Local-energy lower bounds in the M = 0⁺ sector of charges −2, −1, +3 with masses 6, 1, 3 in a plane

Particles 1, 2 and 3 have charges −2, −1, +3 and masses 6, 1, 3, and move in a continuous plane, with 1/r potentials. With ħ = 1,
H = p₁²/12 + p₂²/2 + p₃²/6 − 6/r₁ − 3/r₂ + 2/r₁₂,
where r₁ and r₂ are measured from particle 3 and p₃ = −p₁ − p₂.
The M = 0⁺ sector has angular momentum 0 and even parity under reflection. Its continuum starts at E∞ = −144, the 1s energy of the pair (1, 3), whose reduced mass is 2. Bound the bottom E₁ of its spectrum from below without knowing any higher level, with gaps relative to the binding energy B = E∞ − E₁.

Bounds and the final range are rounded outwards (lower ends down, upper ends up). Gaps come from the printed numbers.

Barta's inequality. Take φ = exp(−S), which needn't be normalizable. Writing ψ = φf gives ⟨H⟩ = ∫ |φ|² Σᵢ|∇ᵢf|²/(2mᵢ) + ⟨Hφ/φ⟩, so E₁ is at least the infimum of the local energy Hφ/φ = V + Σᵢ(ΔᵢS − |∇ᵢS|²)/(2mᵢ). The poles of the potential V cancel if S's slope in each distance is exactly that pair's reduced mass times its attraction, divided by ½ (in a plane), here 2 × 6/0.5, 0.75 × 3/0.5 and −(6/7) × 2/0.5. That gives S₀ = 24r₁ + 4.5r₂ − (24/7)r₁₂ and, with θᵢ the angle at particle i,
Hφ/φ = −2301/14 + (96/7) cos θ₁ + (108/7) cos θ₂ − 36 cos θ₃.
This is least on a straight line, since a stationary triangle would need all three cosines' coefficients to share a strict sign. With particle 1, 2 or 3 in the middle it is −2781/14, −2829/14 or −1389/14, so E₁ ≥ −2829/14. Dropping the repulsion and p₃² gives −450, which is worse. From above, 111 Hylleraas terms give E₁ ≤ −145.906, which sets the scale B ≈ 1.906.

Cubic corrections. Take S = S₀ + P/(ℓ² + r₁² + r₂²) with ℓ = 0.2, where the cubic P leaves those slopes unchanged wherever two particles meet. Hφ/φ is concave in P, so the best P solves a convex problem. Its terms were dropped one at a time, always the one least missed on a sample of triangles. The table admits them in the reverse order, and gives the best bound so far:
term added | E₁ ≥ | gap/B
r₁₂² | −2829/14 | 29
r₁³ | −198.9 | 28
r₂(r₁² − r₁₂²) | −171.9 | 14
r₂³ | −166.9 | 11
r₁(r₂² − r₁₂²) | −166.8 | 11
[r₁r₂(r₁ + r₂ − r₁₂) + r₁₂(r₁² + r₂²)/2] | −166.6 | 11
r₁₂³ | −161.1 | 8.0
r₁² | −160.4 | 7.6
r₂² | −160 | 7.4
r₁₂(r₁² − r₂²) | −160 | 7.4
With all the terms, ℓ = 0.03 gives −171.9, ℓ = 0.07 gives −163.6 and ℓ = 0.6 gives −172.2.

Certificates. Clearing denominators turns Hφ/φ − E into a polynomial of degree 11, and its Bernstein coefficients are checked to be nonnegative on boxes of size and shape that cover all triangles, however large. With P's coefficients rounded, which can cost a little,
P = 0.78r₁₂² − 7.5r₁³ − 2.5r₂(r₁² − r₁₂²) proves E₁ ≥ −172;
P = 0.76r₁₂² − 7.84r₁³ − 4.26r₂³ − 3.25r₁₂³ − 2.78r₁(r₂² − r₁₂²) − 5.21r₂(r₁² − r₁₂²) + 5.97[r₁r₂(r₁ + r₂ − r₁₂) + r₁₂(r₁² + r₂²)/2] proves E₁ ≥ −161.1. On a few triangles, the local energy of S₀ compares as follows with that for the last P, whose three parts use the unrounded slopes:
r₁, r₂, r₁₂ | Hφ/φ for S₀ | S's three slopes | V | terms linear in S | quadratic term | Hφ/φ
0.07, 0.14, 0.07 | −199 | 23.2, 2.58, −0.287 | −78.6 | 96.0 | −159.6 | −142.2
0.07, 0.14, 0.14 | −156 | 22.8, 3.01, 1.15 | −92.9 | 85.3 | −146.5 | −154.1
0.07, 0.35, 0.28 | −199 | 24.1, −0.0417, 2.70 | −87 | 90 | −138 | −135
0.14, 0.07, 0.07 | −202 | 18.8, 5.09, −0.657 | −57.14 | 83.62 | −139.35 | −112.87
0.14, 0.21, 0.28 | −132 | 20.5, 3.33, 1.46 | −50.0 | 23.9 | −115.5 | −141.6
0.14, 0.7, 0.7 | −151 | 23.9, 0.220, 1.80 | −44.286 | 40.623 | −146.077 | −149.740
0.35, 0.14, 0.28 | −180 | 15.3, 6.97, 0.669 | −31 | 45 | −115 | −101
0.42, 0.56, 0.7 | −144 | 18.8, 4.08, 0.466 | −17 | 4 | −102 | −115

What holds the cubic bound down at ℓ = 0.2. The dual optimum (uncertified) is a distribution over the triangles where Hφ/φ is least. Each row merges nearby triangles and shows the heaviest:
weight | r₁, r₂, r₁₂
43% | 0.058, 0.239, 0.275
26% | 0.007, 0.127, 0.120 (flat)
12% | infinitely large, as 1.00 : 0.75 : 0.25 (flat)
12% | 0.0560, ≈ 0, 0.0560 (flat)
4% | infinitely large, as ≈ 0 : 1.00 : 1.00 (flat)
3% | 0.0409, 0.0409, ≈ 0 (flat)
< 1% | all others

Higher degrees. Take S = S₀ + P/(ℓ² + r₁² + r₂²)ⁿ, with P of degree 2n + 1 and ℓ from a coarse scan:
n | coefficients | ℓ | E₁ ≥ | gap/B | seconds
1 | 10 | 0.2 | −160 | 7.4 | 1
2 | 40 | 0.05 | −147.15 | 0.65 | 10
3 | 98 | 0.03 | −146.271 | 0.19 | 60
So −146.271 ≤ E₁ ≤ −145.906. The binding energy lies between 1.906 and 2.271.